Ground-state bootstrap of a Kerr oscillator with two-photon driving

A bosonic mode a has, with no cut-off on the number of quanta,
  H = a†²a² − (a†² + a²) − (a†²a + a†a²).
Bound its lowest eigenvalue E₀ on both sides.

Bounds, including derived ones, are rounded outwards (lower ones down, upper ones up). Widths and growth factors come from the printed numbers, and keep two significant digits.

Means are taken in a ground state, averaged over complex conjugation, so they are real. The equation of motion is
  [a, H] = 2a†a² − 2a†a − a² − 2a†
For y(m, n) = ⟨a†ᵐaⁿ⟩, stationarity is the recursion
  2(m − n) y(m + 1, n + 1) − (m − 2n) y(m + 1, n) − (2m − n) y(m, n + 1) + 2n y(m + 1, n − 1) + (m − n)(m + n − 1) y(m, n) − 2m y(m − 1, n + 1) + n(n − 1) y(m, n − 1) − m(m − 1) y(m − 1, n) + n(n − 1) y(m, n − 2) − m(m − 1) y(m − 2, n) = 0
Some of its first cases, as ⟨[O, H]⟩ = 0, are
  O = a: 2⟨a†a²⟩ − ⟨a²⟩ − 2⟨a†a⟩ − 2⟨a⟩ = 0
  O = a²: 4⟨a†a³⟩ − 2⟨a³⟩ − 4⟨a†a²⟩ + 2⟨a²⟩ − 4⟨a†a⟩ − 2⟨a⟩ − 2 = 0
  O = a†a²: 2⟨a†²a³⟩ − 3⟨a†²a²⟩ + 2⟨a³⟩ − 2⟨a†a²⟩ − 2⟨a†a⟩ − 2⟨a⟩ = 0
  O = a³: 6⟨a†a⁴⟩ − 3⟨a⁴⟩ − 6⟨a†a³⟩ + 6⟨a³⟩ − 6⟨a†a²⟩ − 6⟨a²⟩ − 6⟨a⟩ = 0
No operator lowers the ground energy, so ⟨O†[H, O]⟩ ≥ 0:
  O = a: −2⟨a†²a²⟩ + 3⟨a†a²⟩ + 2⟨a²⟩ ≥ 0
  O = a†: 2⟨a†²a²⟩ − 3⟨a†a²⟩ − 2⟨a²⟩ + 4⟨a†a⟩ − 4⟨a⟩ ≥ 0
  O = a†a: ⟨a†a²⟩ + 4⟨a²⟩ ≥ 0
  O = a²: −4⟨a†³a³⟩ + 6⟨a†²a³⟩ + 4⟨a†a³⟩ − 2⟨a†²a²⟩ + 2⟨a†a²⟩ + 2⟨a²⟩ ≥ 0
  O = a†²: 4⟨a†³a³⟩ − 6⟨a†²a³⟩ − 4⟨a†a³⟩ + 26⟨a†²a²⟩ − 30⟨a†a²⟩ − 10⟨a²⟩ + 32⟨a†a⟩ − 24⟨a⟩ + 4 ≥ 0

By themselves, squares O†O with O above degree 2 add nothing, since their leading terms can't cancel. They count in the rows that impose both ⟨O†O⟩ ≥ 0 and ⟨O†[H, O]⟩ ≥ 0. The table has the least and greatest ⟨H⟩ that the constraints allow, for all O up to a degree, from exactly checked semidefinite duals. The width between them is relative to 0.154, the best upper bound's gain over the best coherent state, whose energy is about −8.

constraints | free moments | lower | upper | width | seconds
squares only | 8 | −8.1540530 | none | — | 0.02
both, degree 2 | 7 | −8.1540530 | −0.588 | 49 | 0.04
both, degree 3 | 10 | −8.154049855 | −7.769 | 2.5 | 0.07
both, degree 4 | 13 | −8.154049835 | −8.154049816 | 1.2×10⁻⁷ | 0.1

A trial state with 70 oscillator states gives E₀ ≤ −8.154049834. With constraints left out at degree 3, each bound's distance from the opposite end of the best interval, [−8.154049835, −8.154049834], grows by the factor in brackets:

restriction | lower | upper
O above degree 2 only annihilates | −8.1540522 (×110) | −2.557 (×15)
O above degree 2 has at most one creation operator | −8.1540519 (×98) | −2.704 (×14)
⟨O†[H, O]⟩ ≥ 0 only to degree 2, stationarity kept | −8.1540515 (×79) | −2.712 (×14)
⟨O†O⟩ only to degree 2 | −8.1540521 (×110) | −1.189 (×18)

With ⟨H⟩ at most the trial state's energy, the constraints bound other means, beside uncertified values.

mean of | certified at degree 3 | an optimum with squares only
a†a | [4.15032, 4.15033] | 4.15
a†²a² | [16.13301, 16.13302] | 16.13
a† + a | [4.06023, 4.06024] | 4.06
a†² + a² | [7.95078, 7.95079] | 7.95

The best coherent state, rounded to a = 2, gives E₀ ≤ −8.000. The ratio ⟨a†²a²⟩/⟨a†a⟩² is in [0.9365, 0.9366], so the number distribution is narrower than Poisson's. The variance of a + a† is in [0.7658, 0.7660], below the vacuum's 1.